Barta and Temple with polynomials for a linear-plus-quadratic potential in a disc

(a) A particle in the unit disc, with ψ = 0 on the boundary, has H = −∇² + V with V = −20r − 2r² (ħ²/2m = 1). E₀ is its lowest energy with angular momentum ℓ = 1. Enclose E₀.
(b) As in (a), with V = −20r − 4r².
(c) As in (a), with V = −20r − 12r².

Bounds are rounded outwards (lower ones down, upper ones up), the second level without V is rounded down, and energy variances are rounded up. Gaps and percentages come from the rounded numbers as printed.

(a) Writing ψ = re^(iθ)f(r) makes f a radial function in 4 dimensions, with ∇²f = f″ + 3f′/r and weight r³.

If f > 0 inside, Barta's inequality gives E₀ ≥ inf U, where U = Hf/f.

For f = (1 − r)(1 + r) = 1 − r², Hf = 8 − 20r − 2r² + 20r³ + 2r⁴, and
  (1 − r)(1 + r)(U + 6/25) = 206/25 − 20r − 56r²/25 + 20r³ + 2r⁴ = (r − 3/5)²(398/25 + 112r/5 + 2r²) + 8(r − 14/25)² ≥ 0
so E₀ ≥ −6/25 = −0.24.

Without V the second level of this sector is j² > 49, with j the second zero of the Bessel function of order 1. As
  V + 22 = 22 − 20r − 2r² = (1 − r)(22 + 2r) ≥ 0
H's second level is E₁ ≥ 49 − 22 = 27 = ρ. If E₁ ≥ ρ, then (H − E₀)(H − ρ) ≥ 0, so a state of mean energy η < ρ and variance σ² gives Temple's bounds η − σ²/(ρ − η) ≤ E₀ ≤ η.

For f = 1 + r/2 − 3r² + 3r³/2, (H − 3)f = −3/(2r) + 21 − 44r − 3r² + 109r³/2 − 24r⁴ − 3r⁵. Averaging over the normalized measure, ⟨rⁿ⟩ = 4/(n + 4). Then
  ‖f‖² = ⟨1 + r − 23r²/4 + 21r⁴/2 − 9r⁵ + 9r⁶/4⟩ = 1 + 4/5 − 23/6 + 21/4 − 4 + 9/10 = 7/60
  (f, (H − 3)f) = ⟨−3/(2r) + 81/4 − 29r − 361r²/4 + 433r³/2 − 215r⁴/4 − 183r⁵ + 609r⁶/4 − 27r⁷ − 9r⁸/2⟩ = −2 + 81/4 − 116/5 − 361/6 + 866/7 − 215/8 − 244/3 + 609/10 − 108/11 − 3/2 = −89/3080
  ‖(H − 3)f‖² = ⟨9/(4r²) − 63/r + 573 − 1839r + 3293r²/2 + 2625r³ − 5786r⁴ + 1659r⁵ + 13513r⁶/4 − 2598r⁷ + 249r⁸ + 144r⁹ + 9r¹⁰⟩ = 9/2 − 84 + 573 − 7356/5 + 3293/3 + 1500 − 2893 + 2212/3 + 13513/10 − 10392/11 + 83 + 576/13 + 18/7 = 3763/5005
so η = 3 + (−89/3080)/(7/60) = 2967/1078 and σ² = (3763/5005)/(7/60) − (267/1078)² < 6.39. Thus E₀ ≥ 2967/1078 − 6.39/(27 − 2967/1078) > 2.488.

So 2.488 ≤ E₀ ≤ 2.753, a gap of 1.8% of the kinetic energy (15.1). Numerically (uncertified) E₀ ≈ 2.5758. On the same scale the lower bounds −0.240 and 2.488 miss it by 19% and 0.58%, and the upper by 1.2%.

(b) For f = (1 − r)(1 + r) = 1 − r², Hf = 8 − 20r − 4r² + 20r³ + 4r⁴, and
  (1 − r)(1 + r)(U + 24/25) = 224/25 − 20r − 124r²/25 + 20r³ + 4r⁴ = (r − 3/5)²(192/25 + 124r/5 + 4r²) + (392/25)(r − 22/35)² ≥ 0
so E₀ ≥ −24/25 = −0.96.

As
  V + 24 = 24 − 20r − 4r² = (1 − r)(24 + 4r) ≥ 0
H's second level is E₁ ≥ 49 − 24 = 25 = ρ.

For f = 1 + 3r/2 − 9r²/2 + 2r³, (H − 2)f = −9/(2r) + 34 − 53r − 25r² + 80r³ − 22r⁴ − 8r⁵. Averaging over the normalized measure, ⟨rⁿ⟩ = 4/(n + 4). Then
  ‖f‖² = ⟨1 + 3r − 27r²/4 − 19r³/2 + 105r⁴/4 − 18r⁵ + 4r⁶⟩ = 1 + 12/5 − 9/2 − 38/7 + 105/8 − 8 + 8/5 = 11/56
  (f, (H − 2)f) = ⟨−9/(2r) + 109/4 + 73r/4 − 533r²/2 + 349r³ + 209r⁴/2 − 451r⁵ + 247r⁶ − 8r⁷ − 16r⁸⟩ = −6 + 109/4 + 73/5 − 533/3 + 1396/7 + 209/4 − 1804/9 + 494/5 − 32/11 − 16/3 = −173/6930
  ‖(H − 2)f‖² = ⟨81/(4r²) − 306/r + 1633 − 3379r + 389r² + 8288r³ − 9279r⁴ − 2212r⁵ + 8348r⁶ − 3120r⁷ − 796r⁸ + 352r⁹ + 64r¹⁰⟩ = 81/2 − 408 + 1633 − 13516/5 + 778/3 + 4736 − 9279/2 − 8848/9 + 16696/5 − 12480/11 − 796/3 + 1408/13 + 128/7 = 8440/9009
so η = 2 + (−173/6930)/(11/56) = 10198/5445 and σ² = (8440/9009)/(11/56) − (692/5445)² < 4.76. Thus E₀ ≥ 10198/5445 − 4.76/(25 − 10198/5445) > 1.667.

So 1.667 ≤ E₀ ≤ 1.873, a gap of 1.4% of the kinetic energy (15.1). Numerically (uncertified) E₀ ≈ 1.8287. On the same scale the lower bounds −0.960 and 1.667 miss it by 18% and 1.1%, and the upper by 0.29%.

(c) For f = (1 − r)(1 + r) = 1 − r², Hf = 8 − 20r − 12r² + 20r³ + 12r⁴, and
  (1 − r)(1 + r)(U + 13/3) = 37/3 − 20r − 49r²/3 + 20r³ + 12r⁴ = (r − 2/3)²(21 + 36r + 12r²) + (16/3)(r − 3/4)² ≥ 0
so E₀ ≥ −13/3 > −4.34.

As
  V + 32 = 32 − 20r − 12r² = (1 − r)(32 + 12r) ≥ 0
H's second level is E₁ ≥ 49 − 32 = 17 = ρ.

For f = 1 + 3r − 7r² + 3r³, (H + 1)f = −9/r + 57 − 62r − 79r² + 107r³ + 24r⁴ − 36r⁵. Averaging over the normalized measure, ⟨rⁿ⟩ = 4/(n + 4). Then
  ‖f‖² = ⟨1 + 6r − 5r² − 36r³ + 67r⁴ − 42r⁵ + 9r⁶⟩ = 1 + 24/5 − 10/3 − 144/7 + 67/2 − 56/3 + 18/5 = 23/70
  (f, (H + 1)f) = ⟨−9/r + 30 + 172r − 691r² + 475r³ + 712r⁴ − 950r⁵ + 45r⁶ + 324r⁷ − 108r⁸⟩ = −12 + 30 + 688/5 − 1382/3 + 1900/7 + 356 − 3800/9 + 18 + 1296/11 − 36 = −146/3465
  ‖(H + 1)f‖² = ⟨81/r² − 1026/r + 4365 − 5646r − 7088r² + 21562r³ − 3643r⁴ − 23986r⁵ + 12121r⁶ + 10824r⁷ − 7128r⁸ − 1728r⁹ + 1296r¹⁰⟩ = 162 − 1368 + 4365 − 22584/5 − 14176/3 + 86248/7 − 3643/2 − 95944/9 + 24242/5 + 3936 − 2376 − 6912/13 + 2592/7 = 25049/8190
so η = −1 + (−146/3465)/(23/70) = −2569/2277 and σ² = (25049/8190)/(23/70) − (292/2277)² < 9.3. Thus E₀ ≥ −2569/2277 − 9.3/(17 + 2569/2277) > −1.65.

So −1.65 ≤ E₀ ≤ −1.12, a gap of 3.4% of the kinetic energy (15.5). Numerically (uncertified) E₀ ≈ −1.236. On the same scale the lower bounds −4.34 and −1.65 miss it by 20% and 2.7%, and the upper by 0.75%.